Ground-state bootstrap of two coupled Kerr oscillators with one-photon driving

Bosonic modes a and b have, with no cut-off on the number of quanta,
  H = a†²a² − a†a − 3(a† + a) + b†²b² − b†b − 3(b† + b) − 0.25(a†b + b†a) − 0.25(a†b†a + a†ab).
Bound its lowest eigenvalue E₀ on both sides.

Bounds, including derived ones, are rounded outwards (lower ones down, upper ones up). Widths and growth factors come from the printed numbers, and keep two significant digits.

Means are taken in a ground state, averaged over complex conjugation, so they are real. The equations of motion are
  [a, H] = 2a†a² − 0.25b†a − 0.25ab − a − 0.25b − 3
  [b, H] = 2b†b² − 0.25a†a − 0.25a − b − 3
Stationarity, ⟨[O, H]⟩ = 0, gives
  O = a: 2⟨a†a²⟩ − 0.25⟨ab⟩ − 0.25⟨b†a⟩ − ⟨a⟩ − 0.25⟨b⟩ − 3 = 0
  O = b: 2⟨b†b²⟩ − 0.25⟨a†a⟩ − 0.25⟨a⟩ − ⟨b⟩ − 3 = 0
  O = a²: 4⟨a†a³⟩ − 0.5⟨a²b⟩ − 0.5⟨b†a²⟩ − 0.5⟨ab⟩ − 6⟨a⟩ = 0
  O = a†b: −2⟨a†b†a²⟩ + 2⟨b†²ab⟩ − 0.25⟨a†a²⟩ + 0.25⟨b†ab⟩ + 0.25⟨b†²a⟩ − 0.25⟨a†a⟩ + 0.25⟨b†b⟩ − 3⟨a⟩ + 3⟨b⟩ = 0
  O = ab: 2⟨a†a²b⟩ + 2⟨b†ab²⟩ − 0.25⟨a†a²⟩ − 0.25⟨ab²⟩ − 0.25⟨b†ab⟩ − 0.25⟨a²⟩ − 2⟨ab⟩ − 0.25⟨b²⟩ − 3.25⟨a⟩ − 3⟨b⟩ = 0
No operator lowers the ground energy, so ⟨O†[H, O]⟩ ≥ 0:
  O = a: −2⟨a†²a²⟩ + 0.5⟨a†ab⟩ + ⟨a†a⟩ + 0.25⟨b†a⟩ + 3⟨a⟩ ≥ 0
  O = a†: 2⟨a†²a²⟩ − 0.5⟨a†ab⟩ + 3⟨a†a⟩ − 0.25⟨b†a⟩ − 3⟨a⟩ − 0.5⟨b⟩ − 1 ≥ 0
  O = b: −2⟨b†²b²⟩ + 0.25⟨a†ab⟩ + 0.25⟨b†a⟩ + ⟨b†b⟩ + 3⟨b⟩ ≥ 0
  O = b†: 2⟨b†²b²⟩ − 0.25⟨a†ab⟩ − 0.25⟨b†a⟩ + 3⟨b†b⟩ − 3⟨b⟩ − 1 ≥ 0
  O = a†a: 0.25⟨b†a⟩ + 3⟨a⟩ ≥ 0
  O = a†b: 2⟨a†²b†a²b⟩ − 2⟨a†b†²ab²⟩ + 0.25⟨a†²a²b⟩ − 0.5⟨a†b†ab²⟩ + 0.25⟨a†b†a²⟩ + 4⟨a†b†ab⟩ − 0.25⟨b†²ab⟩ − 2⟨b†²b²⟩ + 3.5⟨a†ab⟩ − 3⟨b†ab⟩ − 0.5⟨b†b²⟩ + 0.25⟨b†a⟩ + 3⟨b⟩ ≥ 0

For a short certificate, H equals −17.04 + v†Gv, where the positive pivots of G's Gaussian elimination show that it is a sum of squares:
  v = (b†b, a†a, b, a, b†, a†, 1), G = [1, 0, 0.6676, −0.0082, −0.6676, 0.0082, −2.154; 0, 1, −0.1923, 0.6194, −0.0577, −0.6194, −1.943; 0.6676, −0.1923, 1.7007, −0.2646, 0, 0.0751, −3.131; −0.0082, 0.6194, −0.2646, 1.3461, −0.0751, 0, −2.876; −0.6676, −0.0577, 0, −0.0751, 0.6073, 0.0146, 0.7986; 0.0082, −0.6194, 0.0751, 0, 0.0146, 0.5399, 0.4954; −2.154, −1.943, −3.131, −2.876, 0.7986, 0.4954, 15.8928], pivots ≈ 1.0, 1.0, 1.2, 0.95, 0.0032, 0.0031, 0.034
So E₀ ≥ −17.04.

By themselves, squares O†O with O above degree 2 add nothing, since their leading terms can't cancel. They count in the rows that impose both ⟨O†O⟩ ≥ 0 and ⟨O†[H, O]⟩ ≥ 0. The table has the least and greatest ⟨H⟩ that the constraints allow, for all O up to a degree, from exactly checked semidefinite duals. The width between them is relative to 1.44, the best upper bound's gain over the best coherent state, whose energy is about −15.399.

constraints | free moments | lower | upper | width | seconds
squares only | 37 | −16.8435 | none | — | 0.04
both, degree 2 | 52 | −16.8434 | −16.44 | 0.28 | 0.1
both, degree 3 | 121 | −16.84065425 | −16.840643 | 7.8×10⁻⁶ | 2
both, degree 4 | 229 | −16.84065384 | −16.84065383 | 6.9×10⁻⁹ | 26

A trial state with 30 oscillator states a mode gives E₀ ≤ −16.84065383. With constraints left out at degree 3, each bound's distance from the opposite end of the best interval, [−16.84065384, −16.84065383], grows by the factor in brackets:

restriction | lower | upper
O above degree 2 only annihilates | −16.8423 (×3900) | −16.825 (×1400)
O above degree 2 has at most one creation operator | −16.84146 (×1900) | −16.8351 (×510)
no O above degree 2 mixes modes | −16.840681 (×65) | −16.84019 (×43)
⟨O†[H, O]⟩ ≥ 0 only to degree 2, stationarity kept | −16.84087 (×510) | −16.8379 (×250)
⟨O†O⟩ only to degree 2 | −16.8423 (×3900) | −16.824 (×1500)

With ⟨H⟩ at most the trial state's energy, the constraints bound other means, beside uncertified values.

mean of | certified at degree 3 | an optimum with squares only
a†a | [2.28901, 2.28902] | 2.29
b†b | [2.14454, 2.14455] | 2.15
a†²a² | [3.96121, 3.96123] | 3.96
a† + a | [2.90565, 2.90566] | 2.90
a†² + a² | [3.44845, 3.44846] | 3.44
a†b + b†a | [4.12405, 4.12406] | 4.12
a†b† + ab | [4.11490, 4.11492] | 4.11
a†b†ab | [4.90233, 4.90235] | 4.90

The best coherent state, rounded to a = 1.4 and b = 1.4, gives E₀ ≤ −15.388. The ratio ⟨a†²a²⟩/⟨a†a⟩² is in [0.7560, 0.7561], so the number distribution is narrower than Poisson's. The variance of a + a† is in [0.5836, 0.5837], below the vacuum's 1. The covariance of a†a and b†b is negative, in [−0.006588, −0.006523].